Weighted Anderson clusters for a spin-½ Heisenberg branched chain with four sites and three pendant spins per cell

Each cell n ∈ ℤ has spins aₙ, bₙ, cₙ and dₙ of length ½ (ħ = 1), and

H = Σₙ [aₙ·bₙ + bₙ·cₙ + bₙ·dₙ + bₙ·bₙ₊₁].

Bound the ground-state energy per cell, e, by sharing each coupling among its copies in a finite cluster, equally and then optimally.

Gaps and percentage ranges come from the printed, rounded bounds, and the ranges are rounded outwards (lower ends down, upper ends up).

If the translates of K add up to H, then e is at least K's lowest level. All bounds are verified and rounded outwards. On the consecutive sites b₁, c₁, d₁, a₂, b₂ (written b₁…b₂), equal shares give

K = a₂·b₂ + b₁·c₁ + b₁·d₁ + b₁·b₂.

The sectors of K begin at −1.855 for total spin ½ (5 multiplets), −1.085 for 3/2 (4) and 1 for 5/2 (1). The lowest is a root of 2λ³ + 4λ² − 1. So e ≥ −1.855.

On a₁…b₂, equal shares give

K = (1/2) (a₁·b₁ + a₂·b₂) + b₁·c₁ + b₁·d₁ + b₁·b₂.

The sectors of K begin at −1.401 for total spin 0 (5 multiplets), −1.60401 for 1 (9), −1.240 for 2 (5) and 1 for 3 (1). So e ≥ −1.605.

The lowest multiplet has ⟨a₁·b₁⟩ = −0.24 and ⟨a₂·b₂⟩ = −0.62. To first order, moving part of a positive coupling to a copy with a higher mean raises the level. Optimizing and rounding gives

K = a₁·b₁ + b₁·c₁ + b₁·d₁ + b₁·b₂.

The sectors of K begin at −1 for total spin 0, −1.5 for 1, −1.5 for 2 and 1 for 3. So e ≥ −1.5. These shares leave a₂ out altogether.

Matrix-product states of bond dimension χ give e ≤ −1.381 (χ = 2), −1.392 (χ = 4), −1.400 (χ = 8), −1.403 (χ = 16) and −1.404 (χ = 32 to 48). For 13 of the 30 clusters tried, picked by their results, the table has the lower bound with equal shares, that level's total spin, and the bound with optimized shares. A gap is the distance to −1.404 as a fraction of |e| ≈ 1.404.

cluster | spins | states | equal shares | total spin | gap | optimized | gap | time
b₁…b₂ | 5 | 32 | −1.855 | ½ | 32% | −1.855 | 32% | 0.01 s
a₁…b₂ | 6 | 64 | −1.605 | 1 | 14% | −1.5 | 6.8% | 0.03 s
a₁…c₂ | 7 | 128 | −1.586 | ½ | 13% | −1.5 | 6.8% | 0.05 s
a₁…d₂ | 8 | 256 | −1.5 | 0 | 6.8% | −1.5 | 6.8% | 0.02 s
b₁…b₃ | 9 | 512 | −1.626 | ½ | 16% | −1.443 | 2.8% | 0.08 s
a₁…b₃ | 10 | 1024 | −1.533 | 0 | 9.2% | −1.441 | 2.6% | 0.2 s
a₁…c₃ | 11 | 2048 | −1.500 | ½ | 6.8% | −1.437 | 2.4% | 0.2 s
b₁…d₃ | 11 | 2048 | −1.500 | ½ | 6.8% | −1.437 | 2.4% | 0.2 s
c₁…a₄ | 11 | 2048 | −1.50001 | degenerate | 6.8% | −1.50001 | 6.8% | 0.03 s
d₁…b₄ | 11 | 2048 | −1.533 | ½ | 9.2% | −1.441 | 2.6% | 0.2 s
a₁…d₃ | 12 | 4096 | −1.442 | 1 | 2.7% | −1.428 | 1.7% | 0.3 s
a₁…a₄ | 13 | 8192 | −1.442 | degenerate | 2.7% | −1.428 | 1.7% | 0.2 s
a₁…b₄ | 14 | 16384 | −1.490 | 1 | 6.1% | −1.422 | 1.3% | 3 s

So −1.422 ≤ e ≤ −1.404. The lower bound comes from the row a₁…b₄, whose shares are listed below. Optimized, a₁…b₃ already beats the −1.442 of twelve spins with equal shares. The cluster c₁…a₄, which cuts b₁·c₁, b₁·d₁, b₁·b₂ on the left and a₄·b₄, b₃·b₄ on the right, leaves an optimized gap of 0.09601, which is 2.9 times the 0.033 of a₁…c₃, which cuts b₀·b₁ on the left and b₃·d₃, b₃·b₄ on the right. On a₁…c₃ optimizing gains 0.063. With the rest kept equal, reweighting aₙ·bₙ alone recovers 12% of the unrounded gain; bₙ·cₙ alone, 12%; bₙ·dₙ alone, 2%; bₙ·bₙ₊₁ alone, 0.4% (separate gains need not add up).

On a₁…b₄, the rounded shares below, listed from left to right, prove e ≥ −1.422. At the optimum, some state of the lowest level gives all copies of a term one mean. The means are uncertified.

term | copies' means at equal shares | new shares | common mean at the optimum | trial state
aₙ·bₙ | −0.34, −0.34, −0.33, −0.67 | 0.12, 0.6, 0.28, 0 | −0.392 | −0.395
bₙ·cₙ | −0.43, −0.42, −0.41 | 0.12, 0.6, 0.28 | −0.392 | −0.395
bₙ·dₙ | −0.43, −0.42, −0.41 | 0.12, 0.6, 0.28 | −0.392 | −0.395
bₙ·bₙ₊₁ | −0.23, −0.22, −0.24 | 0.4, 0.48, 0.12 | −0.246 | −0.219

The classical energy is −1, so fluctuations deepen it by 40.4 to 42.2%. Linear spin-wave theory gives −1.3692, above [−1.422, −1.404].

With coupling J on bₙ·bₙ₊₁, the cluster a₁…b₂ has these rounded best shares. The upper bounds use χ ≤ 16.

J | equal-share bound | shares of aₙ·bₙ | e ≥ | e ≤
0.25 | −1.466 | 1, 0 | −1.289 | −1.275
0.5 | −1.493 | 1, 0 | −1.344 | −1.310
1.5 | −1.788 | 1, 0 | −1.715 | −1.526
2 | −2.028 | 1, 0 | −1.975 | −1.673